Ising ring of seven spins with a staggered mode

With Pauli matrices X, Y, Z, and no cut-off on the quanta, whose energy is the unit,
H = h + a†a + gV(a + a†), g = 0.3,
h = X₁ + X₂ + X₃ + X₄ + X₅ + X₆ + X₇ + Z₁Z₂ + Z₁Z₇ + Z₂Z₃ + Z₃Z₄ + Z₄Z₅ + Z₅Z₆ + Z₆Z₇,
V = Z₁ − Z₂ + Z₃ − Z₄ − Z₅ + Z₆ − Z₇.
Enclose the lowest energy E.

Bounds are rounded outwards (lower ones down, upper ones up). Gaps come from the printed numbers.

h has the lowest level −8.763. With |A|² = A†A, dropping |a + gV|² leaves h − 0.09V² ≥ −11.106, where
V² = 7 − 2(Z₁Z₂ − Z₁Z₃ + Z₁Z₄ + Z₁Z₅ − Z₁Z₆ + Z₁Z₇ + Z₂Z₃ − Z₂Z₄ − Z₂Z₅ + Z₂Z₆ − Z₂Z₇ + Z₃Z₄ + Z₃Z₅ − Z₃Z₆ + Z₃Z₇ − Z₄Z₅ + Z₄Z₆ − Z₄Z₇ + Z₅Z₆ − Z₅Z₇ + Z₆Z₇).
The bound ignores the commutators
C = [h, V] = −2i(Y₁ − Y₂ + Y₃ − Y₄ − Y₅ + Y₆ − Y₇),
D = [V, C] = −4(X₁ + X₂ + X₃ + X₄ + X₅ + X₆ + X₇),
C†C = 28 − 8(Y₁Y₂ − Y₁Y₃ + Y₁Y₄ + Y₁Y₅ − Y₁Y₆ + Y₁Y₇ + Y₂Y₃ − Y₂Y₄ − Y₂Y₅ + Y₂Y₆ − Y₂Y₇ + Y₃Y₄ + Y₃Y₅ − Y₃Y₆ + Y₃Y₇ − Y₄Y₅ + Y₄Y₆ − Y₄Y₇ + Y₅Y₆ − Y₅Y₇ + Y₆Y₇).

Eigenstates have ⟨[H, Va]⟩ = ⟨(C − V)a − gV²⟩ = 0. Adding cg times this and its adjoint turns the square into |a + g(1 − c)V − gcC|², and leaves h − g²[(1 + c²)V² − c(1 − c)D + c²C†C]. Its lowest level, a lower bound on E for any c, is at least −11.075 at c = 0.03, −11.061 at 0.05, −11.050 at 0.1, −11.074 at 0.15 and −11.135 at 0.2 (near the best of eleven values tried, 60 ms in all). For c = 0.1 the operator is
h − 0.0909V² + 0.0081D − 0.0009C†C = −0.6615 + 0.9676(X₁ + X₂ + X₃ + X₄ + X₅ + X₆ + X₇) + 0.0072(Y₁Y₂ − Y₁Y₃ + Y₁Y₄ + Y₁Y₅ − Y₁Y₆ + Y₁Y₇ + Y₂Y₃ − Y₂Y₄ − Y₂Y₅ + Y₂Y₆ − Y₂Y₇ + Y₃Y₄ + Y₃Y₅ − Y₃Y₆ + Y₃Y₇ − Y₄Y₅ + Y₄Y₆ − Y₄Y₇ + Y₅Y₆ − Y₅Y₇ + Y₆Y₇) + 1.1818(Z₁Z₂ + Z₁Z₇ + Z₂Z₃ + Z₃Z₄ + Z₅Z₆ + Z₆Z₇) − 0.1818(Z₁Z₃ − Z₁Z₄ − Z₁Z₅ + Z₁Z₆ + Z₂Z₄ + Z₂Z₅ − Z₂Z₆ + Z₂Z₇ − Z₃Z₅ + Z₃Z₆ − Z₃Z₇ − Z₄Z₆ + Z₄Z₇ + Z₅Z₇) + 0.8182Z₄Z₅.

The adiabatic bound works with the coordinate q = (a + a†)/2 instead. The zero-point energy of an oscillator of frequency κ gives a†a ≥ (1 − κ²)q² − (1 − κ)/2, and what is left can be minimized at each q. The lowest level of h + 0.6qV is concave in q, so it lies above its chords, and its slope is at most 4.2 in size. At q = 0, ±0.4, …, ±2.8 it is at least −8.763, −9.468, −10.652, −11.99, −13.418, −14.904, −16.431, −17.987. With κ = 0.05 the worst piece is −7.474 − 3.715q + 0.9975q² − 0.475, at q ≈ 1.862, so E ≥ −11.408. A finer and wider grid gives −11.403 at κ = 0.05, and a coherent state at q = 1.9 gives E ≤ −10.917.

Ritz gives −9.416 with 1 quantum, −9.912 with 2, −10.528 with 4, −10.913 with 8 and −10.9491070 with 16. From below, E ≥ x if every 128×128 pivot Fₙ = h + n − x − (n + 1)g²VFₙ₊₁⁻¹V is positive, where a completed square shows Fₙ ≥ n/2 for large n. With that and Ritz at 33 quanta, E is in [−10.9491118, −10.9491117] (0.7 s). Relative to the shift from h's level (≈ 2.19) the gaps are 7.2% (square), 4.6% (commutator) and 21% (adiabatic).

uncertified means | h | V² | D | C†C
lowest level at c = 0 | −7.74 | 37.41 | 13.65 | 19.54
at c = 0.1 | −7.65 | 38.38 | 13.02 | 20.80
Ritz state, with ⟨a†a⟩ ≈ 3.4 | −7.46 | 39.71 | 11.96 | 26.55

As g varies, with the lower bounds on the left:
g | square | commutator (c) | adiabatic (κ) | E | coherent state
0.075 | −8.843 | −8.830 (0.2) | −8.874 (0.8) | [−8.811, −8.810] | −8.762
0.15 | −9.129 | −9.084 (0.2) | −9.230 (0.4) | [−9.002, −9.001] | −8.854
0.225 | −9.796 | −9.732 (0.15) | −9.997 (0.15) | [−9.599, −9.598] | −9.536
0.3 | −11.106 | −11.050 (0.1) | −11.403 (0.05) | [−10.950, −10.949] | −10.917
0.45 | −15.899 | −15.862 (0.05) | −16.289 (0.05) | [−15.802, −15.801] | −15.787
0.6 | −23.268 | −23.241 (0.03) | −23.694 (0) | [−23.199, −23.198] | −23.182